Exactly solvable pieces for the SU(3) Heisenberg model on the rhombus-decorated honeycomb lattice

SU(3) spins, each with three colours, sit on the infinite honeycomb lattice with every bond replaced by two paths of two bonds. Its 2D cell has eight sites (A1, A2, B1 to B6), and B1(1,0) is B1 shifted by (1,0) cells. Each cell's twelve bonds are equivalent, with J = 1: A1–B1, A1–B2, A1–B3, A1–B4, A1–B5, A1–B6, A2–B1(1,0), A2–B2(1,0), A2–B3, A2–B4(0,1), A2–B5, A2–B6(0,1).
H = Σ J Pᵢⱼ counts each bond once, and Pᵢⱼ swaps two sites' colours. Bound the ground-state energy per site, e.

Decimal bounds are rounded outwards (lower ones down, upper ones up). Gaps and percentages come from the printed numbers.

Let p be the mean of ⟨P⟩ over the bonds. There are 3/2 bonds per site, so e = (3/2)p. An operator inequality on a small piece, averaged over its symmetry copies, constrains p in any state. Minimizing e under such constraints gives a lower bound. A piece's sites are numbered as listed. The sum C of all swaps within a set equals Σ (column − row) over the boxes of its Young diagram, which has at most three rows, and subsets' diagrams combine by the Littlewood–Richardson rule. Diagrams are given by row lengths, in the order of the C terms.

Single bonds allow −1 ≤ p ≤ 1, so e ≥ −3/2, with the optimum p = −1.

Stars.
(a) On the six-arm star {A1, B1, B2, B3, B4, B5, B6}, P₁₂+P₁₃+P₁₄+P₁₅+P₁₆+P₁₇ = C(1…7) − C(2…7) has minimum −2, at [3,3,1] [3,3] (C = 1, 3), [4,2,1] [4,2] (C = 3, 5) and [5,1,1] [5,1] (C = 7, 9), and next −1. Its six bonds give 6p ≥ −2, which the last optimum's −6 violates.
By (a), e = (1/4)(6p) ≥ −1/2, now at p = −1/3.

Complete multipartite pieces.
(b) On the square {A1, A2, B3, B5} (opposite corners first), P₁₃+P₁₄+P₂₃+P₂₄ = C(1…4) − C(3,4) − C(1,2) has minimum −2, at [2,1,1] [2] [1,1] (C = −2, 1, −1) and [2,2] [2] [2] (C = 0, 1, 1), up to swapping like groups of sites, and next 0, for example at [2,1,1] [1,1] [1,1] (C = −2, −1, −1). Its four bonds give 4p ≥ −2, which the last optimum's −4/3 satisfies.
They gain nothing, as p = −1/3 still satisfies the one inequality kept for these pieces.

Trial states give upper bounds.
A group of n sites, antisymmetrized in n colours, has P = −1 inside. Between groups of n and m sites with s colours in common, ⟨P⟩ = s/(nm).
Colour {A1, B1, B2} with 1,2,3, {A2, B3, B5} with 1,2,3, {B4} with 1 and {B6} with 1, and repeat in every cell. Then p = (4 × (−1) + 8 × 1/3)/12 = −1/9, so e ≤ −1/6 < −0.1666.
Random colours have e = 1/2, and the trial state gains 2/3 on that.

Each row keeps the pieces above it, except in the last column. Gaps run from the exact fractions above to the −1/6 of the trial state, relative to that gain.
pieces added | inequalities kept for these pieces (the strongest for each left side) | e ≥ | gap | e ≥ from these and single bonds
single bonds | 2 | −1.5000 | 200% | −1.5000
stars | 1 | −0.5000 | 50% | −0.5000
complete multipartite pieces | 1 | −0.5000 | 50% | −0.7500
The last column also rests on:
  for complete multipartite pieces, e = (3/8)(4p) ≥ −3/4

So −0.5000 ≤ e ≤ −0.1666.

With unweighted pieces alone, the bound depends on the number of colours as follows:
colours | inequalities that decide | e ≥
2 | 6p ≥ −1 (six-arm star) | −1/4
3 | 6p ≥ −2 (six-arm star) | −1/2
4 | 6p ≥ −3 (six-arm star) | −3/4
5 | 6p ≥ −4 (six-arm star) | −1
6 | 6p ≥ −5 (six-arm star) | −5/4
8 | p ≥ −1 (bond) | −3/2